An exciton in a spherical nanocrystal

An electron (1) and a hole (2) have the mass ratio m₂/m₁ = 1.5. In excitonic units, without image forces, H = −0.3∇₁² − 0.2∇₂² − 1/r₁₂, in the continuum ball r < 0.5, with ψ = 0 at its wall. Enclose E, the lowest L = 0 level.

Bounds are rounded outwards (lower ones, floors and orbital energies down, and upper ones and Ritz values up). Gaps and differences come from the printed numbers.

With T₁ and T₂ the kinetic terms, 0.2T₁ + 0.01T₂ − 1/r₁₂ is hydrogen-like with 1/μ = 0.124, so it's at least −μ/2 ≥ −4.04. The rest, with 0.8T₁ and 0.99T₂, has independent particles. Their orbitals, bounded by local energies and named as in hydrogen, put floors under the first levels. The last column is an estimate from above, from the largest basis below.
level | orbitals | their energies | floor | Ritz value
1 | 1s 1s | 9.47, 7.81 | 13.24 | 16.02
2 | 2p 2p | 19.38, 15.99 | 31.33 | 36.49
3 | 1s 2s | 9.47, 31.26 | 36.69 | 39.79
4 | 2s 1s | 37.89, 7.81 | 41.66 | 51.65
5 | 3d 3d | 31.88, 26.30 | 54.14 | 62.66
Given a floor ρ under level 2, Temple's inequality is E ≥ ⟨H⟩ − variance/(ρ − ⟨H⟩) for ⟨H⟩ < ρ. Lehmann's method optimizes it, and can use any later floor that exceeds the previous level's Ritz value, as at levels 2, 3, 4 and 5.

Let x₁, x₂ and x₁₂ be the distances in units of the radius. Trial functions are (1 − x₁)(1 − x₂) times a polynomial Q in them.
Q = 1 has, in the unit ball, ⟨−½∇₁²⟩ = 5, ⟨−½∇₂²⟩ = 5 and ⟨1/x₁₂⟩ = 25/14. In H these count 2.4, 1.6 and −2 times. So ⟨H⟩ ≈ 12.000 + 8.000 − 3.571, and E ≤ 16.43. With variance 48.59, Temple subtracts 48.59/14.90: E ≥ 13.16, which is weaker than level 1's floor.
Q = 5 + x₁ + x₂ − 2x₁₂ has ⟨−½∇₁²⟩ = 29733/5911, ⟨−½∇₂²⟩ = 29733/5911 and ⟨1/x₁₂⟩ = 57757/29555. So ⟨H⟩ ≈ 12.072 + 8.048 − 3.908, and E ≤ 16.22. With variance 26.85, Temple subtracts 26.85/15.12: E ≥ 14.43.
Q = 24 + 30x₁ + 28x₂ − 16x₁₂ − 24x₁² − 5x₁x₂ − 25x₂² − x₁x₁₂ + x₂x₁₂ + 5x₁₂² has ⟨−½∇₁²⟩ ≈ 4.97018, ⟨−½∇₂²⟩ ≈ 4.97740 and ⟨1/x₁₂⟩ ≈ 1.93712. So ⟨H⟩ ≈ 11.928 + 7.964 − 3.874, and E ≤ 16.02. With variance 0.5151, Temple subtracts 0.5151/15.31: E ≥ 15.98.

All Q up to a given degree, with gaps relative to ⟨1/r₁₂⟩ ≈ 3.89:
degree | functions | level whose floor is used | Lehmann lower | Ritz upper | relative gap | seconds, given the integrals
0 | 1 | 2 | 13.1 | 16.43 | 0.86 | 0.006
1 | 4 | 2 | 14.9 | 16.21 | 0.34 | 0.006
2 | 10 | 2 | 15.996 | 16.0178 | 0.0056 | 0.01
3 | 20 | 5 | 16.0134 | 16.01613 | 7.0e-4 | 0.02
4 | 35 | 5 | 16.015614 | 16.0157078 | 2.4e-5 | 0.02
5 | 56 | 5 | 16.015681 | 16.0157000 | 4.9e-6 | 0.03
7 | 120 | 5 | 16.0156966 | 16.01569870 | 5.4e-7 | 0.04
9 | 220 | 5 | 16.01569826 | 16.01569863 | 9.5e-8 | 0.1
The first of these printed bounds to beat the floor 13.24 is at degree 1.

At degree 5, keeping only some powers of x₁₂, with the best Ritz value standing for E:
powers | functions | Lehmann | Ritz | E − Lehmann | Ritz − E
0 only | 21 | 15.74 | 16.13 | 0.28 | 0.11
0, 2, 4 | 34 | 15.92 | 16.031 | 0.096 | 0.015
0, 1 | 36 | 15.999 | 16.0201 | 0.017 | 0.0044

The best function's kinetic energies are 11.93 and 7.968 (uncertified). First-order theory gives π²/0.5 − 1.78607/0.5 ≈ 16.167, which misses a correlation energy of 0.15. As the radius varies:
radius | lower | upper
0.3 | 48.7306 | 48.7307
0.4 | 26.2282 | 26.2283
0.5 | 16.0156 | 16.0157
0.6 | 10.5773 | 10.5774